Temple's bound with a proved gap for a 16-site piece of the square lattice in the Hubbard model

The sites, with one orbital each, lie on a square grid:

 1   2   3   4   5   6
 7   8   9  10  11  12
13  14
15  16

The 22 nearest-neighbour bonds are 1–2–3–4–5–6, 7–8–9–10–11–12, 13–14, 15–16, 1–7, 2–8, 3–9, 4–10, 5–11, 6–12, 7–13, 8–14, 13–15 and 14–16. The Hamiltonian is H = −t Σ hᵢⱼ + U Σ nᵢ↑nᵢ↓, where hᵢⱼ = Σσ (c†ᵢσ cⱼσ + h.c.) hops along a bond. Here t = 1 and U = 3, so energies are in units of t.

With four electrons and total spin 0, this finite lattice model has 5,440 multiplets, with energies E₀ ≤ E₁ ≤ …. We bound E₀ from both sides, using only products of the Hamiltonian with vectors.

Bounds are rounded outwards: lower ones (including Temple's ρ) down, and upper ones (the mean energies) up. Differences and percentages come from the printed numbers.

Temple's inequality says that a state with mean energy m and variance σ² gives E₀ ≥ m − σ²/(ρ − m), provided that m < ρ ≤ E₁. It follows from ⟨(H − E₀)(H − ρ)⟩ ≥ 0. A Ritz value for E₁ is an upper bound, so it can't serve as ρ. But the repulsion is positive, so no level Eⱼ falls as U grows, and at U = 0 all are known. The one-electron levels are ±2.9346, ±2.5084, ±1.9213, ±1.3956, ±0.8395, ±0.7405, ±0.4040 and ±0.2017. Listing their occupations from the lowest up, the free singlets begin:

level | occupations | energy
E₀ | 22 | −10.8860
E₁ | 211 | −10.2989
E₂ | 121 | −9.8727
E₃ | 2101 | −9.7732
E₄ | 202 | −9.7118
E₅ | 1201 | −9.3470

The free E₁ gives ρ = −10.299, but at U = 3 the best trial state has m = −10.318126, which leaves little room. So start from E₂ ≥ −9.873 and raise U in steps, with the start and the steps planned from the numerical low spectrum up to the final U. Eⱼ ≥ x means that at most j levels lie below x, so finding i of them in a window under x leaves at most j − i below the window, there and at all larger U. Residuals verify each value to 10⁻⁴ (0.03 s in all, without the planning).

U | known | eigenvalues found below that | conclusion
1.8 | E₂ ≥ −9.873 | −9.8766 | E₁ ≥ −9.877

So ρ = −9.877 is valid at U = 3. The trial states are Lanczos vectors grown from the free ground singlet, which has Σ⟨nᵢ↑nᵢ↓⟩ = 0.00404 + 0.01228 + 0.01278 + 0.02925 + 0.03024 + 0.00492 + 0.02349 + 0.04852 + 0.01489 + 0.02792 + 0.02952 + 0.00486 + 0.01942 + 0.02213 + 0.00272 + 0.00281 = 0.28979, and so m ≈ −10.8860 + 3×0.28979. The tridiagonal matrix begins with −10.02, −1.54, −1.07, 4.31, 0.37 on its diagonal and 1.47, 3.05, 5.55, 6.28 beside it. Lehmann's bound is Temple's for the vector of the same Krylov space that makes it highest. Widths are shares of the 0.302 that m gains in all.

Lanczos steps | m ≥ E₀ | σ² | ρ − m | Temple | width | Lehmann | width
0 | −10.0166 | 2.17 | 0.1396 | −25.6 | 5160% | −25.6 | 5160%
1 | −10.265 | 0.2582 | 0.388 | −10.94 | 224% | −10.87 | 200%
2 | −10.297 | 0.117 | 0.420 | −10.58 | 94% | −10.49 | 64%
3 | −10.3078 | 0.0389 | 0.4308 | −10.399 | 30% | −10.367 | 20%
4 | −10.3133 | 0.0218 | 0.4363 | −10.364 | 17% | −10.340 | 8.8%
6 | −10.3170 | 0.00447 | 0.4400 | −10.328 | 3.6% | −10.3220 | 1.7%
8 | −10.3178 | 0.000980 | 0.4408 | −10.3201 | 0.76% | −10.3189 | 0.36%
10 | −10.31804 | 0.000287 | 0.44104 | −10.31870 | 0.22% | −10.31832 | 0.093%
12 | −10.318103 | 0.000070 | 0.441103 | −10.31827 | 0.055% | −10.318170 | 0.022%
15 | −10.318126 | 0.000020 | 0.441126 | −10.318172 | 0.015% | −10.318138 | 0.0040%

Taking E₀ ≈ −10.318126, after two steps the upper bound is off by 0.021 and Temple's by 0.26. The inequality allows the admixed states to sit at ρ, 0.441 above E₀, while their typical excitation energy σ²/(m − E₀) is 0.117/0.021 ≈ 5.6. The numerical E₁ ≈ −9.698 in place of ρ would narrow Temple's last bracket by a factor of 1.41. Temple's last bound is −10.318172, and Lehmann's best gives −10.318138 ≤ E₀ ≤ −10.318126. This singlet is nondegenerate, with the next at least 0.441126 higher.